Ground-space overlaps and the gap of a 5-state chain with a matrix-product ground state

On an infinite chain with the states |0⟩, |1⟩, |2⟩, |3⟩, |4⟩, Ω has amplitudes ⋯A(s₁)A(s₂)⋯, where
A(0) = [[0,0,1], [0,0,1], [−1,−1,0]]
A(1) = [[0,0,0], [1,−1,0], [0,0,−1]]
A(2) = [[1,0,0], [1,1,0], [0,0,1]]
A(3) = [[1,1,0], [−1,−1,0], [0,0,0]]
A(4) = [[0,0,1], [0,0,0], [1,−1,0]]
In H = Σhᵢ, each h projects 2 adjacent sites on the kernel of their density matrix in Ω. Bound the bulk gap Δ.

All bounds are rounded outwards (lower ones down, upper ones up). Percentages come from the printed bounds.

The entries of A(s₁)A(s₂) give the 2-site states that occur in Ω:
(1,1): −|00⟩ + |04⟩ + |22⟩ + |23⟩ + |31⟩ + 2|32⟩ − |40⟩ + |44⟩
(1,2): −|00⟩ − |04⟩ + |23⟩ − |31⟩ + |32⟩ − |40⟩ − |44⟩
(1,3): −|01⟩ + |02⟩ + |20⟩ + |24⟩ + 2|30⟩ + |34⟩ − |41⟩ + |42⟩
(2,1): −|00⟩ + |04⟩ − |11⟩ + 2|13⟩ + |21⟩ + 2|22⟩ − |31⟩ − 2|32⟩
(2,2): −|00⟩ − |04⟩ + |11⟩ − |12⟩ + 2|13⟩ − |21⟩ + |22⟩ + |31⟩ − |32⟩
(2,3): −|01⟩ + |02⟩ + |14⟩ + 2|20⟩ + |24⟩ − 2|30⟩ − |34⟩
(3,1): −|01⟩ − 2|02⟩ + |10⟩ − |14⟩ − |20⟩ + |24⟩ − |41⟩ + 2|43⟩
(3,2): |01⟩ − |02⟩ + |10⟩ + |14⟩ − |20⟩ − |24⟩ + |41⟩ − |42⟩ + 2|43⟩
(3,3): −2|00⟩ − |04⟩ + |11⟩ − |12⟩ − |21⟩ + |22⟩ + |44⟩
They span 9 of 25 dimensions. Products of length 2 span all 3×3 matrices and 3 sites have exactly 9 zero-energy states. So on any longer stretch those differ only by their end indices, and Ω is the infinite chain's only one.

Lower bounds. Let εₘ be the least nonzero level of m consecutive terms with open ends. Terms more than 1 apart commute, so their products are ≥ 0, and ‖h‖ ≤ 1. Squaring the block and adding its translates, as Knabe did, then gives Δ ≥ (mεₘ − 1)/(m − 1), which no length below makes positive. A semidefinite program also looks for a γ for which H² − γH splits into positive m-term pieces and positive distant products, so Δ ≥ γ.
m | largest matrix | εₘ ≥ | unknowns in the program | γ | seconds
2 | 62 | 0.0752 | 58 | fails (≈ −0.67) | 0.07
3 | 312 | 0.0758 | – | not run | 0.07

The transfer map E(X) = ΣA(s)XA(s)ᵀ is [[2,1,1,1,2], [0,0,−1,−1,1], [0,−1,0,−1,1], [3,1,1,3,1], [2,0,0,2,2]] on X₁₁,X₁₂,X₂₁,X₂₂,X₃₃ and [[1,0,0,−2], [0,2,−1,−1], [0,−2,1,0], [−1,−1,0,2]] on X₁₃,X₂₃,X₃₁,X₃₂. From (x − 1)(x² − 2x − 1)(x² − 4x + 1)(x⁴ − 6x³ + 2x² − 7x − 8) = 0 its top eigenvalue is λ = 5.901, with left eigenvector L = [[1,0.2528,0], [0.2528,0.7448,0], [0,0,0.8332]] and right R = [[1,−0.02792,0], [−0.02792,1.447,0], [0,0,1.255]]. The next in modulus is 3.73, so the correlation length is 2.18.

Inner products of n-site ground states are entries of Eⁿ, here block by block:
E²: [[11,2,2,7,11], [−1,0,−1,0,0], [−1,−1,0,0,0], [17,5,5,12,13], [14,4,4,12,10]]; [[3,2,0,−6], [1,7,−3,−4], [0,−6,3,2], [−3,−4,1,7]]
E³: [[65,16,16,50,55], [−2,0,−1,0,−3], [−2,−1,0,0,−3], [96,24,24,69,82], [84,22,22,62,68]]; [[9,10,−2,−20], [5,24,−10,−17], [−2,−20,9,10], [−10,−17,5,24]]
They fix δ = ‖G_XY G_YZ − G_XYZ‖, where G projects on the zero-energy states of adjacent stretches X, Y, Z. Following Fannes, Nachtergaele and Werner, cover the chain by blocks XY of m terms, s = |X| = |Z| sites apart. Each is at least εₘ(1 − G), and those projectors add up to an operator with gap at least 1 − 2δ. Averaging over the s placements gives Δ ≥ (s/m)εₘ(1 − 2δ):
2+1+2 sites: δ ≤ 0.757, no bound
2+2+2 sites: δ ≤ 0.459, Δ ≥ (2/3)·0.0758·0.082 ≥ 0.00414
Nachtergaele's martingale method instead sorts an excitation by the leftmost site Z at which it leaves the ground space. If YZ has n sites and m terms, X is infinite and δ√n < 1, then Δ ≥ εₘ(1 − δ√n)²/m:
∞+2+1 sites: δ ≤ 0.493, δ√3 ≤ 0.854, Δ ≥ 0.0752·0.146²/2 ≥ 0.000801
∞+3+1 sites: δ ≤ 0.31, δ√4 ≤ 0.62, Δ ≥ 0.0758·0.38²/3 ≥ 0.00364

One site has density matrix [[0.262,0,0,0,0.106], [0,0.159,−0.0610,0.0120,0], [0,−0.0610,0.235,−0.0245,0], [0,0.0120,−0.0245,0.162,0], [0.106,0,0,0,0.182]]. A single mode Σₓe^(ikx)(Oₓ − ⟨O⟩)Ω is orthogonal to Ω, so Δ is at most its energy f/S, where f and S are the Fourier sums over all x of ⟨O₀†HOₓ⟩ and of the connected Cₓ = ⟨O₀†Oₓ⟩. Cₓ and S come from unrounded values. The 9 best distinct bounds from the |s⟩⟨t|, with k the best multiple of π/2 or π/3 for each O:
O | ⟨O⟩ | C₀, C₁, C₂ | f | k | S | Δ ≤
|0⟩⟨1| | 0 | 0.159, 0.00344, 0.00897 | 0.1961 − 0.02387 cos k | 0 | 0.2124 | 0.811
|0⟩⟨2| | 0 | 0.235, 0.0635, 0.0445 | 0.2326 + 0.001839 cos k | 0 | 0.5991 | 0.392
|1⟩⟨0| | 0 | 0.262, 0.00344, 0.00897 | 0.3359 − 0.03696 cos k | 0 | 0.3163 | 0.946
|1⟩⟨4| | 0 | 0.182, 0.0163, 0.00668 | 0.2146 − 0.01314 cos k | 0 | 0.2411 | 0.836
|2⟩⟨0| | 0 | 0.262, 0.0635, 0.0445 | 0.3077 + 0.01588 cos k | 0 | 0.6263 | 0.517
|3⟩⟨2| | −0.0245 | 0.235, 0.0226, 0.00332 | 0.2793 − 0.01014 cos k | 0 | 0.2870 | 0.938
|3⟩⟨3| | 0.162 | 0.135, −0.0261, −0.00289 | 0.0980 − 0.0275 cos k | 2π/3 | 0.164 | 0.682
|4⟩⟨1| | 0 | 0.159, 0.0163, 0.00668 | 0.1503 − 0.02065 cos k | 0 | 0.2177 | 0.596
|4⟩⟨2| | 0 | 0.235, 0.0259, 0.00813 | 0.289 − 0.0250 cos k | 0 | 0.319 | 0.828
Optimizing a plane wave of one tensor that replaces the A's on 1, 2, 3 sites (36, 180, 900 parameters, 4 s) gives Δ ≤ 0.0500, 0.0409, 0.0396 at k = 0.

So 0.00414 ≤ Δ ≤ 0.0396, a width of 90% of the upper bound. Overlapping blocks reach 10% of the upper bound, and the martingale method 9.2%.